The one-dimensional soft-Coulomb model of H₄²⁺

Two electrons on a continuous line repel by w(r) = 1/√(r² + 1), in atomic units. Fixed nuclei of charges 1, 1, 1 and 1 at x = −4.25, −1.25, 1.75 and 4.25 attract each with v(x) = −1/√((x + 4.25)² + 1) − 1/√((x + 1.25)² + 1) − 1/√((x − 1.75)² + 1) − 1/√((x − 4.25)² + 1). E is the lowest singlet, and E′ the lowest triplet. Nuclear repulsion is not included.

Bounds, including those on v and orbital energies, are rounded outwards (lower ones down, upper ones up). Gaps come from the printed numbers.

Cutting the line at ±10 with Neumann conditions can only lower E, and v ≥ −0.451 outside. With one or two electrons out there, their repulsion dropped and the rest bounded as below, the energy is at least −1.647 − 0.451 = −2.098 or −2 × 0.451 = −0.902. So a lower bound for |x| < 10 holds on the whole line, up to −2.098.

At the nuclei, v(−4.25) = −1 − 1/√10 − 1/√37 − 1/√73.25 = −1.597, v(−1.25) = −1/√10 − 1 − 1/√10 − 1/√31.25 = −1.811, v(1.75) = −1/√37 − 1/√10 − 1 − 1/√7.25 = −1.852 and v(4.25) = −1/√73.25 − 1/√31.25 − 1/√7.25 − 1 = −1.667. Inside the cuts, orbitals 1 to 4 have energies of at least −1.647, −1.499, −1.297, −1.136. Dropping w gives E ≥ −2 × 1.647 = −3.294.

A preliminary trial state gives E ≤ −2.9. Bazley's inequality w ≥ P[P(w + c)⁻¹P]⁻¹P − c holds for any projection P and shift c > 0. If P keeps the orbital products with energy under the cutoff −2.9 + c, all others stay at or above −2.9, and a finite matrix gives the bound. For the orbitals (1,1) alone, ⟨w⟩ ≈ 0.548 would become 1/1.839 − 0.1 ≈ 0.444 at c = 0.1. The cutoff −2.8 keeps (1,1), (1,2), (1,3) and (2,2), where 1/(w + 0.1) ≈ [[1.839, −0.171, 0.444, −0.542], [−0.171, 1.754, −0.341, 0.225], [0.444, −0.341, 2.487, −0.618], [−0.542, 0.225, −0.618, 2.389]]. From unrounded entries and orbital energies, H becomes [[−2.795, 0.029, −0.074, 0.114], [0.029, −2.654, 0.068, −0.031], [−0.074, 0.068, −2.595, 0.093], [0.114, −0.031, 0.093, −2.625]], which gives −2.908. The final trial state's main configurations in the first eight orbitals have these uncertified weights.
orbitals | energy | in that matrix's lowest state | in the final trial state
(1,1) | −2 × 1.647 = −3.294 | 0.5907 | 0.5831
(2,2) | −2 × 1.499 = −2.998 | 0.2105 | 0.2131
(1,3) | −1.647 − 1.297 = −2.944 | 0.1384 | 0.1411
(1,2) | −1.647 − 1.499 = −3.146 | 0.0604 | 0.0614
(2,3) | −1.499 − 1.297 = −2.796 | left out | 0.0005
(1,4) | −1.647 − 1.136 = −2.783 | left out | 0.0004
all others | – | under 0.0005 | 0.0004

Rayleigh–Ritz with walls at ±10 gives upper bounds, and gaps are relative to w's effect, 0.387.
c | cutoff | Neumann states | lower | upper | gap | time
0.1 | −2.8 | 4 | −2.9079 | −2.9066 | 0.34% | 30 ms
0.7 | −2.2 | 13 | −2.90752 | −2.90728 | 0.062% | 20 ms
1.5 | −1.4 | 36 | −2.907457 | −2.907396 | 0.016% | 30 ms
3 | 0.1 | 89 | −2.907442 | −2.907428 | 0.0036% | 30 ms
So −2.907442 ≤ E ≤ −2.907428. Removing one electron leaves H₄³⁺ in [−1.64632, −1.64631], costing 1.261108 to 1.261132.

The same method encloses the other state.
state | bound without w (inside the cuts) | main orbitals and weight | lower | upper | minus E
lowest triplet | −3.146 | (1,2), 92% | −2.891391 | −2.891373 | [0.016037, 0.016069]

Moving the four nuclei gives:
spacings | nuclear repulsion | that plus E | E′ − E
2, 2, 1.5 | 2.1453 | [−1.41145, −1.41144] | [0.08862, 0.08864]
2.5, 2.5, 2 | 1.7445 | [−1.44624, −1.44623] | [0.03685, 0.03687]
3, 3, 2.5 | 1.4639719 | [−1.443471, −1.443456] | [0.016037, 0.016069]
3.5, 3.5, 3 | 1.2587 | [−1.42307, −1.42306] | [0.00746, 0.00749]
4.5, 4.5, 4 | 0.9804 | [−1.37053, −1.37052] | [0.00190, 0.00192]
So along this path the total has a local minimum between (2, 2, 1.5) and (3, 3, 2.5).